Local energies of the spin-½ Ising bond-alternating chain with a field along x and a field along z

Each cell n ∈ ℤ has spins aₙ and bₙ of length ½ (ħ = 1), and

H = Σₙ [−aᶻₙbᶻₙ − 0.5 (bᶻₙaᶻₙ₊₁ + aˣₙ + bˣₙ + aᶻₙ + bᶻₙ)].

Bound the ground-state energy per cell, e, by Barta's inequality with Jastrow functions.

Bounds are rounded outwards (lower ones down, upper ones and ⟨H⟩ up), but a fraction's decimal after ≈ is rounded to the nearest. Gaps come from the printed bounds.

No off-diagonal element in the z basis is positive. The ground state is then nonnegative, so for any ψ > 0, e is an average of the local energy Hψ/ψ per cell over configurations, and at least its minimum. A pattern lists the sites in the order a₁, b₁, a₂, … and repeats.

For ψ = 1 the local energy is −1.375 on ↑↑, −0.125 on ↑↓, −0.375 on ↓↓, −0.75 on ↑↑↑↓, −23/24 on ↑↑↑↑↑↓ and −0.875 on ↑↑↑↑↓↓, and a search of all patterns finds nothing lower than −1.375.

For ψ = Πₙ u^(aᶻₙ + bᶻₙ), lowering aᶻₙ multiplies ψ by u⁻¹; lowering bᶻₙ, by u⁻¹.

pattern | local energy | at u = 7/3
↑↑ | −0.875 − 0.5u⁻¹ | −1.0893
↑↓ | 0.375 − 0.25(u⁻¹ + u) | −0.3155
↓↓ | 0.125 − 0.5u | −1.0417
↑↑↑↓ | −0.25 − 0.375u⁻¹ − 0.125u | −0.7024
↑↑↑↑↓↓ | −0.375 − (1/3)u⁻¹ − (1/6)u | −0.9067

Each piece of the local energy depends on at most two consecutive spins, so a configuration is a path through overlapping words, and the lowest is a cycle. The table shows a few, including the lowest from a search of them all, the pattern ↑↑, so e ≥ −61/56 ≈ −1.0893.

For ψ = Πₙ u^(aᶻₙ + bᶻₙ) v^(2 aᶻₙbᶻₙ) w^(2 bᶻₙaᶻₙ₊₁), lowering aᶻₙ multiplies ψ by u⁻¹ v^(−2bᶻₙ) w^(−2bᶻₙ₋₁); lowering bᶻₙ, by u⁻¹ v^(−2aᶻₙ) w^(−2aᶻₙ₊₁).

pattern | local energy | at u = 3, v = 5/4, w = 5/4
↑↑ | −0.875 − 0.5u⁻¹v⁻¹w⁻¹ | −0.9817
↑↓ | 0.375 − 0.25(u⁻¹vw + uvw) | −0.9271
↓↓ | 0.125 − 0.5uv⁻¹w⁻¹ | −0.8350
↑↑↑↓ | −0.25 − 0.125(u⁻¹v⁻¹w⁻¹ + u⁻¹v⁻¹w + u⁻¹vw⁻¹ + uvw) | −0.9459
↑↑↓↓ | −0.125 − 0.25(u⁻¹v⁻¹w + uv⁻¹w) | −0.9583
↑↑↑↑↓↓ | −0.375 − (1/6)(u⁻¹v⁻¹w⁻¹ + u⁻¹v⁻¹w + uv⁻¹w) | −0.9661

With words of three spins, the search finds no cycle below the pattern ↑↑, so e ≥ −589/600 ≈ −0.9817.

A matrix-product state of bond dimension 4 gives e ≤ −0.974395. Each row below optimizes one factor for every product of z components of its type. Distances count places in the order above. The factors printed above were simplified, so a row of the same type can do better. A gap is the distance to −0.974395 as a fraction of |e| ≈ 0.974395.

products | factors | e ≥ | gap | some lowest patterns | ⟨H⟩ in ψ | time
one site | 2 | −1.083 | 11% | ↑↑, ↓↓ | −0.894 | 0.01 s
pairs, distance ≤ 1 | 4 | −0.9761 | 0.17% | ↑↑, ↑↓, ↓↑ | −0.97424 | 0.01 s
pairs, distance ≤ 2 | 6 | −0.97509 | 0.071% | ↑↑, ↓↓, ↑↑↓↓ | −0.97430 | 0.02 s
pairs, distance ≤ 3 | 8 | −0.97496 | 0.058% | ↑↑, ↓↓, ↑↑↑↓ | −0.97435 | 0.04 s
pairs, distance ≤ 4 | 10 | −0.97493 | 0.055% | ↑↑, ↓↓, ↑↑↓↓ | −0.97435 | 0.05 s
pairs, distance ≤ 5 | 12 | −0.97493 | 0.055% | ↑↑, ↓↓, ↑↑↑↑↑↓ | −0.97436 | 0.2 s
pairs, distance ≤ 6 | 14 | −0.97493 | 0.055% | ↑↑, ↓↓, ↑↑↑↑↑↓ | not computed | 0.5 s
degree ≤ 4, distance ≤ 2 | 8 | −0.974454 | 0.0061% | ↑↑, ↓↓, ↑↑↓↓ | −0.97439 | 0.03 s
degree ≤ 4, distance ≤ 3 | 16 | −0.974398 | 0.00031% | ↑↑, ↑↓, ↓↑ | −0.974395 | 0.2 s

So local energies and that state give −0.974398 ≤ e ≤ −0.974395. The lower bound comes from the optimized factors of the row “degree ≤ 4, distance ≤ 3”, by a separate certificate that is not printed. For comparison, locally translation-invariant density matrices on seven spins give e ≥ −0.974396 (0.3 s). Altogether, with those density matrices, −0.974396 ≤ e ≤ −0.974395.